Ising model on the hyperkagome lattice, with J₁, J₂, J₂′, J₂″, J₂‴ and h

The infinite hyperkagome lattice has sites (1,−1,−1), (2,0,−1), (−1,1,−1), (1,0,0), (0,1,0), (−1,2,0), (−1,−1,1), (0,0,1), (2,2,1), (0,−1,2), (2,1,2), (1,2,2), repeated with periods (4,0,0), (0,4,0) and (0,0,4), with metric R² = x² + y² + z². Each site has a spin σ = ±1, and H = Σ J σᵢσⱼ − Σ h σᵢ, counting each pair once, with couplings labelled by symmetry class.

class | R² | example | pairs per site
1 | 2 | (1,0,0) to (0,1,0) | 2
2 | 6 | (2,0,−1) to (0,1,0) | 2
2′ | 6 | (1,0,0) to (−1,−1,1) | 1
2″ | 6 | (0,1,0) to (2,2,1) | 1
2‴ | 6 | (1,0,0) to (2,2,1) | 1

Bound the ground-state energy per site, E₀, for (J₁, J₂, J₂′, J₂″, J₂‴, h) = (5, 1, 1, 2, 1, 15), (4, 1, 1, 1, 1, 6) and (5, −1, 1, −1, 1, 1).

With spatial averages M = ⟨σ⟩ and C = ⟨σᵢσⱼ⟩, the energy per site is E = 2J₁C₁ + 2J₂C₂ + J₂′C₂′ + J₂″C₂″ + J₂‴C₂‴ − hM. An inequality that holds in every state of a small cluster can be averaged over all the cluster's symmetry images. That makes it a linear constraint on these moments in any configuration, periodic or not. Below, a, b, c, … are the values on a cluster's sites, in order, and brackets give the classes of their pairs. Each step adds a constraint that the last optimum violates, and minimizes E again. The steps were picked from a wider search, with the final certificate known.

For (5, 1, 1, 2, 1, 15), E = −15M + 10C₁ + 2C₂ + C₂′ + 2C₂″ + C₂‴. Term by term, E ≥ −31 at the moments (M, C₁, C₂, C₂′, C₂″, C₂‴) = (1, −1, −1, −1, −1, −1).
On the pair a (1,0,0), b (0,1,0) [in class 1], L₁ = ⟨(1−a)(1−b)⟩ = 1 − 2M + C₁ ≥ 0. It was −2 at the last optimum; now linear programming gives E ≥ −16 at (0, −1, −1, −1, −1, −1).
On the equilateral triangle a (−1,2,0), b (0,0,1), c (−2,1,2) [ab, ac in class 2; bc in 2‴], ⟨(a+b+c)²⟩ = 3 + 4C₂ + 2C₂‴ ≥ 1, as the sum is odd, so L₂ = 1 + 2C₂ + C₂‴ ≥ 0. It was −2; now E ≥ −14 at (0, −1, −1, −1, −1, 1).
On (1,0,0), (0,1,0), (0,0,1) [all pairs in class 1], (a+b+c)² ≥ 1 gives L₃ = 1 + 3C₁ ≥ 0. It was −2; now E ≥ −37/3 at (1/3, −1/3, −1, −1, −1, 1).
On (0,1,0), (2,2,1) [in class 2″], L₄ = ⟨(1−a)(1−b)⟩ = 1 − 2M + C₂″ ≥ 0. It was −2/3; now E ≥ −11 at (1/3, −1/3, −1, −1, −1/3, 1).
On (1,0,0), (0,1,0), (−1,−1,1) [ab in 1; bc in 2; ac in 2′], (a+b+c)² ≥ 1 gives L₅ = 1 + C₁ + C₂ + C₂′ ≥ 0. It was −4/3; now E ≥ −32/3 at (1/3, −1/3, 0, −2/3, −1/3, −1).
On (1,0,0), (2,2,1) [in class 2‴], L₆ = ⟨(1−a)(1−b)⟩ = 1 − 2M + C₂‴ ≥ 0. It was −2/3; now E ≥ −31/3 at (1/3, −1/3, −1/3, −1/3, −1/3, −1/3).
On the tetrahedron a (1,0,0), b (0,1,0), c (−1,−1,1), d (0,0,1) [ab, ad, bd, cd in 1; bc in 2; ac in 2′], ⟨(a+b+c+d−1)²⟩ = 5 − 8M + 8C₁ + 2C₂ + 2C₂′ ≥ 1, so L₇ = 2 − 4M + 4C₁ + C₂ + C₂′ ≥ 0. It was −4/3; now E ≥ −9 at (1/3, −1/3, −1/3, 1, −1/3, −1/3).
On a (2,0,−1), b (1,3,−1), c (1,0,0), d (0,1,0), e (3,2,0), f (2,2,1), add these lines, whose means follow the arrows:
  −b − 2(a + c + f) − 3d → −10M
  2(ac + cd) + ef → 5C₁
  2ad → 2C₂
  −ae → −C₂′
  2df + bd + bf → 4C₂″
  be + cf → 2C₂‴
  af − ce → 0, in a further class 3, with R² = 8
Over 2⁶ states the least sum is −6, so L₈ = 6 − 10M + 5C₁ + 2C₂ − C₂′ + 4C₂″ + 2C₂‴ ≥ 0. It was −8/3; now E ≥ −73/9 at (1/3, −1/3, 5/9, 1/9, −1/3, −1/3).
On the tetrahedron a (1,0,0), b (3,−1,1), c (0,0,1), d (2,1,2) [ac in 1; ab, ad, bd in 2″; cd in 2‴; bc in a further class 4, with R² = 10], ⟨(a+b+c+d−1)²⟩ = 5 − 8M + 2C₁ + 6C₂″ + 2C₂‴ + 2C₄ ≥ 1, so 2 − 4M + C₁ + 3C₂″ + C₂‴ + C₄ ≥ 0. On the tetrahedron a (−1,−2,0), b (1,0,0), c (2,−2,1), d (0,0,1) [bd in 1; ad in 2; bc in 2‴; ab, cd in 3; ac in 4], ⟨(b+c+d−a−1)²⟩ = 5 − 4M + 2C₁ − 2C₂ + 2C₂‴ − 2C₄ ≥ 1, so 2 − 2M + C₁ − C₂ + C₂‴ − C₄ ≥ 0. Adding these two cancels C₄ and leaves L₉ = 4 − 6M + 2C₁ − C₂ + 3C₂″ + 2C₂‴ ≥ 0. It was −8/9; now E ≥ −8 at (2/5, −1/5, 1/5, 1/5, −1/5, −1/5).
The certificate is E + 8 = (19/8)L₁ + (1/8)L₄ + (11/8)L₇ + (3/8)L₈ + (1/8)L₉, in which no term is negative. From above, a search of periodic cells suggests σ = −1 only at (2,1,−2), (0,3,−2), (−1,−2,0), (0,5,0), (0,0,1), (2,2,1), (−1,3,1), (1,−2,2), (−2,0,3), (3,1,3), (1,3,3), (1,0,4), with periods (4,0,4), (0,4,4), (4,4,−4) (36-site cell). Per cell 48 of 72, 24 of 72, 12 of 36, 24 of 36 and 18 of 36 pairs are antiparallel, and the moments are (1/3, −1/3, 1/3, 1/3, −1/3, 0), so E₀ = −8.
Relative to the ordering energy (a uniformly random configuration’s energy minus this one’s), 8, the gap went 288%, 100%, 75%, 54%, 38%, 33%, 29%, 13%, 1.4%, 0, and dropping one constraint reopens it to 17% (L₁), 2.3% (L₄), 23% (L₇), 13% (L₈) or 1.4% (L₉). The simpler choice of σ = −1 only where x + y − z ≡ 3 mod 4 (12-site cell) has moments (1/2, 0, 0, 0, 0, 0), so the certificate's nonzero terms are L₈ = 1 and L₉ = 1, and it lies (3/8)·1 + (1/8)·1 = 1/2 above the lower bound.

For (4, 1, 1, 1, 1, 6), E = −6M + 8C₁ + 2C₂ + C₂′ + C₂″ + C₂‴. With L₁ to L₉, E ≥ −251/51 at (0, −1/3, −11/51, −23/51, −41/51, −29/51).
On a (1,−1,−1), b (2,0,−1), c (1,0,0), d (0,1,0), e (3,−1,1), f (0,0,1), g (2,1,2), add:
  −(a + b + d + e + f + g) − 2c → −8M
  2(ac + bc + cd + cf) + ab + df → 10C₁
  af + bd → 2C₂
  ad → C₂′
  ce + cg + eg → 3C₂″
  be + fg → 2C₂‴
Over 2⁷ states the least sum is −6, so L₁₀ = 6 − 8M + 10C₁ + 2C₂ + C₂′ + 3C₂″ + 2C₂‴ ≥ 0. It was −30/17; now E ≥ −473/105 at (9/35, −1/3, −9/35, 13/21, 3/35, −17/35).
On a (−2,0,−1), b (−1,1,−1), c (1,0,0), d (0,1,0), e (−1,−1,1), f (0,0,1), add:
  −(a + b + c + d + e + f) → −6M
  ab + bd + cd + cf + df + ef → 6C₁
  ad + bc + de → 3C₂
  ae → C₂‴
Over 2⁶ states the least sum is −4, so L₁₁ = 4 − 6M + 6C₁ + 3C₂ + C₂‴ ≥ 0. It was −4/5; now E ≥ −31/7 at (1/7, −1/3, −1/7, 1/21, 1/21, −5/7).
The certificate is E + 31/7 = (4/21)L₂ + (10/21)L₃ + (1/21)L₆ + (2/3)L₇ + (1/3)L₁₀ + (2/21)L₁₁. Take σ = −1 only at (0,0,−11), (2,2,−11), (3,3,−11), (3,1,−9), (1,3,−9), (0,1,−8), (3,3,−7), (2,1,−6), (0,3,−6), (1,0,−4), (0,1,−4), (3,2,−4), (2,1,−2), (0,3,−2), (2,0,−1), (0,1,0), (0,0,1), (2,2,1), (2,0,3), (3,1,3), (1,3,3), (0,0,5), (2,2,5), (1,2,6), (2,0,7), (1,0,8), (3,2,8), (2,1,10), (1,2,10), (0,3,10), (1,0,12), (3,2,12), (3,3,13), (1,2,14), (3,1,15), (1,3,15), with periods (4,0,0), (0,4,0), (0,0,28) (84-site cell). Per cell 112 of 168, 96 of 168, 40 of 84, 40 of 84 and 72 of 84 pairs are antiparallel, which matches the optimum, so E₀ = −31/7.
Relative to the ordering energy, 31/7, the gap went 11%, 1.7%, 0, and dropping one constraint reopens it to 2.9% (L₂), 20% (L₃), 0.36% (L₆), 16% (L₇), 11% (L₁₀) or 1.7% (L₁₁). For general couplings the multipliers are (24J₂ + 24J₂′ − 4J₂″ + 18J₂‴ − 9h)/42 on L₂, (14J₁ − 12J₂ + 2J₂′ − 12J₂″ + 12J₂‴ − 6h)/21 on L₃, (6J₂′ + 36J₂‴ + 3h − 36J₂ − 22J₂″)/42 on L₆, (3J₂′ − J₂″)/3 on L₇, J₂″/3 on L₁₀ and (6J₂ − 15J₂′ − J₂″ − 6J₂‴ + 3h)/21 on L₁₁. Varying h alone, the proof holds for 16/3 ≤ h ≤ 62/9. Below 16/3 the structure is beaten by σ = −1 only where x ≡ 1 mod 2 (12-site cell), with moments (0, −1/3, −1/3, −1/3, −1/3, −1/3).

For (5, −1, 1, −1, 1, 1), E = −M + 10C₁ − 2C₂ + C₂′ − C₂″ + C₂‴. With L₁ to L₁₁, E ≥ −25/3 at (0, −1/3, 1, −1, 1, −1).
On the sites of L₂, (b+c−a)² ≥ 1 gives L₁₂ = 1 − 2C₂ + C₂‴ ≥ 0. It was −2; now E ≥ −13/2 at (1/6, −1/3, 1, −1, 1, 1).
On (1,0,0), (−1,−1,1) [in class 2′], L₁₃ = ⟨(1−a)(1−b)⟩ = 1 − 2M + C₂′ ≥ 0. It was −1/3; now E ≥ −19/3 at (0, −1/3, 1, −1, 1, 1).
On (1,−1,−1), (1,0,0), (0,1,0) [ab, bc in 1; ac in 2′], (a+b+c)² ≥ 1 gives L₁₄ = 1 + 2C₁ + C₂′ ≥ 0. It was −2/3; now E ≥ −6 at (1/3, −1/3, 1, −1/3, 1, 1).
On the rhombus a (2,0,−1), b (0,1,0), c (2,2,1), d (4,1,0) [ab, da in 2; cd in 2′; bc in 2″], one of a = b, b = c, c ≠ d, d = a must fail. Their failure rates obey 2(1 − C₂)/2 + (1 − C₂″)/2 + (1 + C₂′)/2 ≥ 1, or L₁₅ = 2 − 2C₂ + C₂′ − C₂″ ≥ 0. It was −4/3; now E ≥ −35/6 at (1/6, −1/3, 1/3, −1/3, 1, −1/3).
On a (−2,0,−1), b (−1,−2,0), c (1,0,0), d (0,1,0), e (−1,−1,1), f (0,0,1), add:
  a − (c + d + f) → −2M
  2cf + cd + df + ef − be → 4C₁
  −ad − 2bf → −3C₂
  ce → C₂′
  −2ab → −2C₂″
  ae → C₂‴
  af − bc → 0, in class 3
Over 2⁶ states the least sum is −5, so L₁₆ = 5 − 2M + 4C₁ − 3C₂ + C₂′ − 2C₂″ + C₂‴ ≥ 0. It was −1/3; now E ≥ −52/9 at (1/9, −1/3, 1/9, −1/3, 1, −7/9).
On (1,0,0), (0,1,0), (2,2,1) [ab in 1; bc in 2″; ac in 2‴], (a−b+c)² ≥ 1 gives L₁₇ = 1 − C₁ − C₂″ + C₂‴ ≥ 0. It was −4/9; now E ≥ −188/33 at (5/33, −1/3, 3/11, −1/3, 29/33, −5/11).
On a (2,1,−2), b (1,−1,−1), c (2,0,−1), d (3,1,−1), e (1,0,0), f (0,1,0), g (4,1,0), k (3,2,0), l (0,0,1), m (2,2,1), o (3,3,1), p (2,1,2), r (1,2,2), add:
  −(b + c + k + l + o + r) − 2(e + m) → −10M
  3(be + mo) + 2(ce + km) + ac + ad + bc + cd + dg + dk + ef + el + gk + ko + mp + mr → 22C₁
  bl + or − (ab + cf + de + dm + go + kp) → −4C₂
  2(bf + op) + ck → 5C₂′
  −lr − 2(ep + fm) → −5C₂″
  em + fr + lp → 3C₂‴
  cm + ek − (af + gp) → 0, in class 3
  cl + kr − (bd + do) → 0, in a further class 3′, with R² = 8
Over 2¹³ states the least sum is −17, so L₁₈ = 17 − 10M + 22C₁ − 4C₂ + 5C₂′ − 5C₂″ + 3C₂‴ ≥ 0. It was −4/11; now E ≥ −290/51 at (5/51, −1/3, 5/17, −1/3, 47/51, −7/17).
The certificate is E + 290/51 = (241/102)L₃ + (7/17)L₁₂ + (1/2)L₁₄ + (6/17)L₁₆ + (5/34)L₁₇ + (1/34)L₁₈. Take σ = −1 only at (2,1,−2), (3,2,0), (2,−2,1), (0,0,1), (3,3,1), (0,−1,2), (1,2,2), (2,0,3), (3,1,3), (1,3,3), (1,0,4), (0,1,4), with periods (4,0,0), (0,4,4), (0,4,−4) (24-site cell). Per cell 32 of 48, 16 of 48, 16 of 24, 0 of 24 and 16 of 24 pairs are antiparallel, and the moments are (0, −1/3, 1/3, −1/3, 1, −1/3), so −290/51 ≤ E₀ ≤ −17/3. The gap, (1/34)·(2/3) = 1/51, comes from L₁₈ = 2/3. The search did not close it.
Relative to the ordering energy, 17/3, the gap went 47%, 15%, 12%, 5.9%, 2.9%, 2.0%, 0.53%, 0.35%, and dropping one constraint widens it to 82% (L₃), 11% (L₁₂), 3.1% (L₁₄), 1.2% (L₁₆), 0.84% (L₁₇) or 0.53% (L₁₈). The simpler choice of σ = −1 only where x + 2y ≡ 0, 3 mod 4 (12-site cell) has moments (1/3, −1/3, 1, −1/3, −1/3, 1), so the certificate's nonzero terms are L₁₆ = 4/3, L₁₇ = 8/3 and L₁₈ = 16/3, and it lies (6/17)·(4/3) + (5/34)·(8/3) + (1/34)·(16/3) = 52/51 above the lower bound.

The searches whose results were kept took 1 s.